Heat-bath dynamics of the 5-state Potts chain

Each site of an infinite chain has one of the colours a, b, c, d, e. A configuration's weight has a factor 1/4 for each pair of equal neighbours and 2 for each a. At rate 1 each site is redrawn given all the others. Bound the generator's gap Δ in equilibrium.

All bounds are rounded outwards (lower ones down, upper ones up). The percentage width comes from the printed bounds, as does the percentage after “at least”, which is rounded down.

Minus the generator is H = Σhᵢ, with projectors hᵢ = 1 − (conditional average over site i). In each context, with a dot for that site, the odds of a:b:c:d:e are
1:8:8:8:8 in a·a
2:1:4:4:4 in a·b b·a
2:4:1:4:4 in a·c c·a
2:4:4:1:4 in a·d d·a
2:4:4:4:1 in a·e e·a
32:1:16:16:16 in b·b
8:1:1:4:4 in b·c c·b
8:1:4:1:4 in b·d d·b
8:1:4:4:1 in b·e e·b
32:16:1:16:16 in c·c
8:4:1:1:4 in c·d d·c
8:4:1:4:1 in c·e e·c
32:16:16:1:16 in d·d
8:4:4:1:1 in d·e e·d
32:16:16:16:1 in e·e

Path coupling gives Δ ≥ κ if a one-site difference between two copies always heals faster, by κ, than it spreads. The difference heals at rate 1, and spreads at the total variation by which it shifts a neighbour's law. When the site beyond is a, b, c, d, e, that is:
difference | either side | worst total
a/b | 29/165, 106/405, 14/45, 14/45, 14/45 | 28/45
a/c | 29/165, 14/45, 106/405, 14/45, 14/45 | 28/45
a/d | 29/165, 14/45, 14/45, 106/405, 14/45 | 28/45
a/e | 29/165, 14/45, 14/45, 14/45, 106/405 | 28/45
b/c | 1/5, 23/162, 23/162, 1/6, 1/6 | 2/5
b/d | 1/5, 23/162, 1/6, 23/162, 1/6 | 2/5
b/e | 1/5, 23/162, 1/6, 1/6, 23/162 | 2/5
c/d | 1/5, 1/6, 23/162, 23/162, 1/6 | 2/5
c/e | 1/5, 1/6, 23/162, 1/6, 23/162 | 2/5
d/e | 1/5, 1/6, 1/6, 23/162, 23/162 | 2/5
So κ = 1 − 28/45 = 17/45.

H² is H plus anticommutators, and only nearby ones can be negative. They obey {hᵢ,hⱼ} ≥ −c(hᵢ + hⱼ), with c the largest canonical correlation below 1 between the two sites, given the rest. The leading cases, one for each nonzero value:
context | joint weights | c²
a··a | [[1,8,8,8,8], [8,4,16,16,16], [8,16,4,16,16], [8,16,16,4,16], [8,16,16,16,4]] | (27225x − 289)(25x − 1)³ = 0, x = 1/25
a··b | [[4,2,8,8,8], [32,1,16,16,16], [32,4,4,16,16], [32,4,16,4,16], [32,4,16,16,4]] | 1/30
b··b | [[64,32,128,128,128], [32,1,16,16,16], [128,16,16,64,64], [128,16,64,16,64], [128,16,64,64,16]] | 0.0955
b··c | [[16,32,8,32,32], [8,1,1,4,4], [32,16,1,16,16], [32,16,4,4,16], [32,16,4,16,4]] | 0.0907
So c ≤ 0.31: H² ≥ (1 − 2c)H gives Δ ≥ 0.38.

The transfer matrix on a, b, c, d, e is [[2,4,4,4,4], [8,1,4,4,4], [8,4,1,4,4], [8,4,4,1,4], [8,4,4,4,1]]/4. From (4x + 3)³(8x² − 30x − 51) = 0 its top eigenvalue is (15 + √633)/8, with left vector (1, 0.5650, 0.5650, 0.5650, 0.5650) and right (1, 1.130, 1.130, 1.130, 1.130). Unrounded, these give P(a) = 0.281, P(b) = 0.180, P(c) = 0.180, P(d) = 0.180, P(e) = 0.180, which add up to 1 before rounding.

Upper bounds. A test function Σₓe^(ikx)uₓ gives Δ ≤ f/S, its Dirichlet form over its variance, per site. Below, [w] is 1 where the string w occurs and 0 elsewhere. S is the Fourier sum of the covariances at all distances, and both come from unrounded values. The best few distinct bounds from each length of string, with k the best multiple of π/2 or π/3 for each u:
u | mean | covariance at distance 0, 1, … | k | S | f | Δ ≤
[a] | 0.281 | 0.202, −0.0512, 0.0129 | π | 0.3392 | 0.1760 | 0.519
[b] | 0.180 | 0.147, −0.0233, 0.00382 | π | 0.2033 | 0.1393 | 0.686
[a] − [b] | 0.102 | 0.451, −0.100, 0.0232 | π | 0.712 | 0.403 | 0.567
[b] − [c] | 0 | 0.359, −0.0537, 0.00802 | π | 0.4855 | 0.3421 | 0.705
[ab] | 0.0633 | 0.0593, −0.00401, 0.00101 | π | 0.0701 | 0.0863 | 1.24
[bc] | 0.0358 | 0.0345, −0.00128, 0.000139 | π | 0.03735 | 0.05569 | 1.50
Optimizing u on 2, 3, 4 sites (20, 100, 500 parameters, 2 s) gives Δ ≤ 0.519, 0.516, 0.516 at k = π.

Lower bounds. Let εₘ be the least nonzero level of m consecutive terms with the worst fixed boundary. Terms more than 1 apart commute, so their products are ≥ 0, and ‖h‖ ≤ 1. Squaring the block and adding its translates, as Knabe did, then gives Δ ≥ (mεₘ − 1)/(m − 1). Gosset and Mozgunov's weights j(m + 1 − j) on the terms give (25/18)(ε₃ − 3/10) at m = 3. A semidefinite program also finds a γ for which H² − γH splits into positive m-term pieces and positive distant products, so Δ ≥ γ.
m | largest matrix | εₘ ≥ | that boundary | Knabe | Gosset–Mozgunov | unknowns in the program | γ | seconds
2 | 25 | 0.6909 | b…b | 0.3818 | 0.3818 | 250 | 0.454 | 0.3
3 | 125 | 0.6239 | b…b | 0.435 | 0.449 | – | not run | 0.2

So 0.454 ≤ Δ ≤ 0.516, a width of 12% of the upper bound. The level ε₃ exceeds Δ by at least 20%.